Weighted cluster bounds for the ionic Hubbard model on the square lattice of columnar dimers at n = 1

Spin-½ electrons move on an infinite two-dimensional lattice with sites A, B, C and D in each cell. Each cell's bonds, with the far end's cell offset in brackets, are of three types:
  α (dimers): A–B, C–D, with t = 1
  β (between dimers): A–C, B–D, C–A(0,1), D–B(0,1), with t = 0.3
  γ (between dimers): B–A(1,0), D–C(1,0), with t = 0.3
Each site has four bonds.

  H = −Σ_bonds t T_ij + Σ_sites [(U/2) q_i² + ε q_i],

with T_ij = Σ_σ (c†_iσ c_jσ + h.c.) and q_i = n_i − 1. Here U = 4; ε = −0.5 on A and D; ε = 0.5 on B and C. There is n = 1 electron per site, and e is the ground-state energy per site. How well do clusters of 2 to 8 sites, and stars, bound e from below?

Bounds are rounded outwards (lower ones down, upper ones up), and levels are rounded down unless marked “about”. Unless stated otherwise, gaps and percentages come from the printed numbers.

Single bonds. Sharing each site's terms equally among its bonds writes H as a sum of two-site operators h.
  α, 2 per cell (1 = A, 2 = B): h = −T_12 + 0.5(q_1² + q_2²) − 0.125 q_1 + 0.125 q_2. With N = 0 to 4 electrons the lowest levels are 1, 0.5 − 0.125√65 ≥ −0.5078, −1.5708, 0.5 − 0.125√65 ≥ −0.5078 and 1.
  β, 4 per cell (1 = A, 2 = C): h = −0.3 T_12 + 0.5(q_1² + q_2²) − 0.125 q_1 + 0.125 q_2. The levels are 1, 0.175, −0.2900, 0.175 and 1.
  γ, 2 per cell (1 = B, 2 = A): h = −0.3 T_12 + 0.5(q_1² + q_2²) + 0.125 q_1 − 0.125 q_2. The levels are 1, 0.175, −0.2900, 0.175 and 1.
The minima add, so e ≥ [2 × (−1.5708) + 4 × (−0.29) + 2 × (−0.29)]/4 = −1.2204.

Stars. Give each site its own terms and half of each of its bonds. Its neighbours then enter through a single orbital 2, with hopping ½√(Σt²).
  A and D: Σt² = 1² + 3 × 0.3², so h = −√0.3175 T_12 + 2 q_1² − 0.5 q_1, with lowest levels 2.5, 1.25 − 0.2√47 ≥ −0.1212, −0.5238, 0.75 − 0.2√22 ≥ −0.1881 and 1.5 for N = 0 to 4.
  B and C: Σt² = 1² + 3 × 0.3², so h = −√0.3175 T_12 + 2 q_1² + 0.5 q_1, with lowest levels 1.5, 0.75 − 0.2√22 ≥ −0.1881, −0.5238, 1.25 − 0.2√47 ≥ −0.1212 and 2.5 for N = 0 to 4.
So e ≥ [2 × (−0.5238) + 2 × (−0.5238)]/4 = −0.5238.

Upper bounds come from trial states. Uncorrelated sites, filled at random so as to minimize just the on-site terms, have energy 0. A Hartree–Fock state (local spins up to 0.42, hardly any net spin) gives e ≤ −0.3160. Separate strips holding 7/8 of the bonds, in matrix-product states of bond dimension 120, give e ≤ −0.4472. A gap is the distance from a lower bound to −0.4472, relative to the energy 0.4472 gained over the uncorrelated sites.

Anderson's clusters. Averaging a ground state over the lattice's symmetries keeps its energy and gives equivalent terms equal means. The equivalent sites are A ~ D and B ~ C. So if a cluster operator h has the same total coefficient, for each type of term, as one cell of H − μ Σ q_i, then 4e = ⟨h⟩, which is at least the lowest level λ of h over all sectors of particle number and Sᶻ. Each bound has its own best μ, and a cluster's means refer to a mixture of the lowest states of h with the right density. Several clusters (I, II, …) may share h, and then their λ add. In equal sharing, each of them counts once for every symmetric copy that it has per cell. The table gives the lower bound on e when each total is shared equally, and when the shares are optimized. Sites are named by position, so B10 is site B of cell (1,0).
row | sites | shape | bonds | largest sector | equal weights | optimized | gap | seconds
(a) | A00 B00 C00; A00 B00 A10 | path; path | 1α 1β; 1α 1γ | 9 | −0.7426 | −0.6810 | 52% | 0.1
(b) | A00 B00 D00 A10 | star | 1α 1β 1γ | 36 | −0.6499 | −0.5864 | 31% | <0.1
(c) | A00 B00 C00 D00 A10 | 4-ring, one dangling site | 2α 2β 1γ | 100 | −0.5323 | −0.4928 | 10% | 0.1
(d) | B00 C00 D00 B01 C10 | star | 1α 2β 1γ | 100 | −0.6261 | −0.5176 | 16% | 0.1
(e) | A00 B00 C00 D00 A10 B10 | 4-ring, two dangling sites | 3α 2β 1γ | 400 | −0.5195 | −0.4852 | 8.5% | 0.4
(f) | A00 B00 C00 D00 B01 C10 | 4-ring, two dangling sites | 2α 3β 1γ | 400 | −0.5683 | −0.4856 | 8.6% | 0.7
(g) | A00 B00 C00 D00 A01 B01 C10 | two 4-rings, one dangling site | 3α 4β 1γ | 1225 | −0.5448 | −0.4788 | 7.1% | 1
(h) | A00 B00 C00 D00 A10 B10 C10 D10 | three 4-rings | 4α 4β 2γ | 4900 | −0.4754 | −0.4708 | 5.3% | 7
(i) | B01 C10 D10 A11 B11 C11 D11 A21 | two 4-rings, two dangling sites | 3α 4β 2γ | 4900 | −0.5613 | −0.4681 | 4.7% | 9
With equal weights (f), (g) and (i) each lose to some smaller cluster. At equal size, optimized (i) beats (h) despite having fewer bonds.

Number the sites as listed, from 1. Row (a) has bonds α 12, β 13 in I and α 12, γ 23 in II. Its optimized weights, at μ = −0.22, round to
  h on I = −1.3 T_12 − 1.2 T_13 + 3.66 q_1² + 0.88 q_2² + 0.59 q_3² − 0.4 q_1 + 0.51 q_2 + 0.44 q_3.
  h on II = −0.7 T_12 − 0.6 T_23 + 0.3 q_1² + 0.04 q_3² + 2.53 q_2² − 0.1 q_1 − 0.06 q_3 + 0.49 q_2.
With 0, 1, 2, … electrons the lowest levels are about 4.58, −0.18, −1.827, −1.824, −0.96, 1.39, 5.68 on I; 2.54, 0.11, −0.77, −0.900, −0.900, −0.09, 3.20 on II. The proved minima give e ≥ [−1.8269 − 0.9005]/4 ≥ −0.6819. A separate certificate, not shown, has less rounded coefficients, and its own minima over all particle numbers give −0.6810.

Row (c) has bonds α 12 34, β 13 24, γ 25. Its optimized weights, at μ = 0.15, round to
  h = −1.56 T_12 − 0.44 T_34 − 0.54 T_13 − 0.66 T_24 − 0.6 T_25 + 3.04 q_1² + 0.98 q_4² − 0.02 q_5² + 3.49 q_2² + 0.51 q_3² − 0.88 q_1 − 0.4 q_4 − 0.02 q_5 + 0.68 q_2 + 0.02 q_3.
The levels are about 8.60, 3.46, 0.12, −1.27, −1.92, −1.971, −1.969, −1.49, −0.67, 2.23, 7.40. The proved minimum gives e ≥ −1.9711/4 ≥ −0.4928.

Row (e) has bonds α 12 34 56, β 13 24, γ 25. Its optimized weights, at μ = 0.07, round to
  h = −1.48 T_12 − 0.33 T_34 − 0.19 T_56 − 0.54 T_13 − 0.66 T_24 − 0.6 T_25 + 2.48 q_1² + 0.56 q_4² + 0.96 q_5² + 3.69 q_2² + 0.42 q_3² − 0.11 q_6² − 0.69 q_1 − 0.24 q_4 − 0.21 q_5 + 0.81 q_2 + 0.05 q_3.
The levels are about 8.28, 3.62, 0.53, −0.65, −1.48, −1.934, −1.941, −1.945, −1.65, −1.08, −0.27, 2.41, 7.72. The proved minimum gives e ≥ −1.9448/4 = −0.4862. A separate certificate with less rounded coefficients gives −0.4852.

Row (g) has bonds α 12 34 56, β 13 24 35 46, γ 47. In its certificate, at μ = −0.19, h is the sum over rows of the coefficient times the average of the operators.
operators | equal share | mean at equal shares (uncertified) | optimized coefficient, rounded
T_ij on α bonds, total −2:
  T_12, T_56 | 2/3 | 1.47 | −0.29
  T_34 | 1/3 | 1.02 | −1.71
T_ij on β bonds, total −1.2:
  T_13, T_35 | 1/2 | 0.22 | −0.52
  T_24, T_46 | 1/2 | 0.17 | −0.68
q_i² on A and D, total 4:
  q_1², q_5² | 2/3 | 0.19 | 0.41
  q_4² | 1/3 | 0.23 | 3.59
q_i² on B and C, total 4:
  q_2², q_6² | 1/2 | 0.19 | 0.59
  q_3² | 1/4 | 0.17 | 3.33
  q_7² | 1/4 | 0.15 | 0.08
q_i on A and D, total −0.62:
  q_1, q_5 | 2/3 | 0.05 | 0.1
  q_4 | 1/3 | 0.06 | −0.72
q_i on B and C, total 1.38:
  q_2, q_6 | 1/2 | −0.06 | 0.35
  q_3 | 1/4 | −0.06 | 0.94
  q_7 | 1/4 | −0.05 | 0.09
The terms that leave no choice add −0.6 T_47.
The levels are about 7.24, 1.84, −1.14, −1.42, −1.67, −1.81, −1.916, −1.915, −1.73, −1.43, −1.11, −0.60, −0.06, 3.29, 8.76. The proved minimum gives e ≥ −1.9157/4 ≥ −0.4790. A separate certificate with less rounded coefficients gives −0.4788. Equal weights let ⟨T_12⟩ exceed ⟨T_34⟩ by 0.45, and the optimum brings both to about 1.35.

Reweighting (g) gains 0.0660, or 68% of its gap at equal weights. By the unrounded bounds of separate runs, reweighting only T_ij gives 15% of that gain, only q_i² gives 13% and only q_i gives under 1%. Reweighting all but T_ij gives 14%, all but q_i² gives 16% and all but q_i gives 76%.

The gap 0.0316 of (g) splits among the terms of H by the difference of their uncertified means:
term | coefficient per site | mean in the bound | in the best trial state | part of the gap
T_ij on α bonds | −0.5 | 1.3535 | 1.4164 | −0.031
T_ij on β bonds | −0.3 | 0.1560 | 0.0448 | 0.033
T_ij on γ bonds | −0.15 | 0.5534 | 0.1494 | 0.061
q_i² on A and D | 1 | 0.1903 | 0.1643 | −0.026
q_i² on B and C | 1 | 0.1700 | 0.1643 | −0.006
q_i on A and D | −0.25 | 0.0650 | 0.0634 | 0.0004
q_i on B and C | 0.25 | −0.0650 | −0.0634 | 0.0004

Result: −0.4681 ≤ e ≤ −0.4472, a gap of 4.7%. The lower bound comes from row (i), by a separate certificate that is not shown. The best mean-field energy found, −0.3160, is too high by 0.1312 to 0.1521.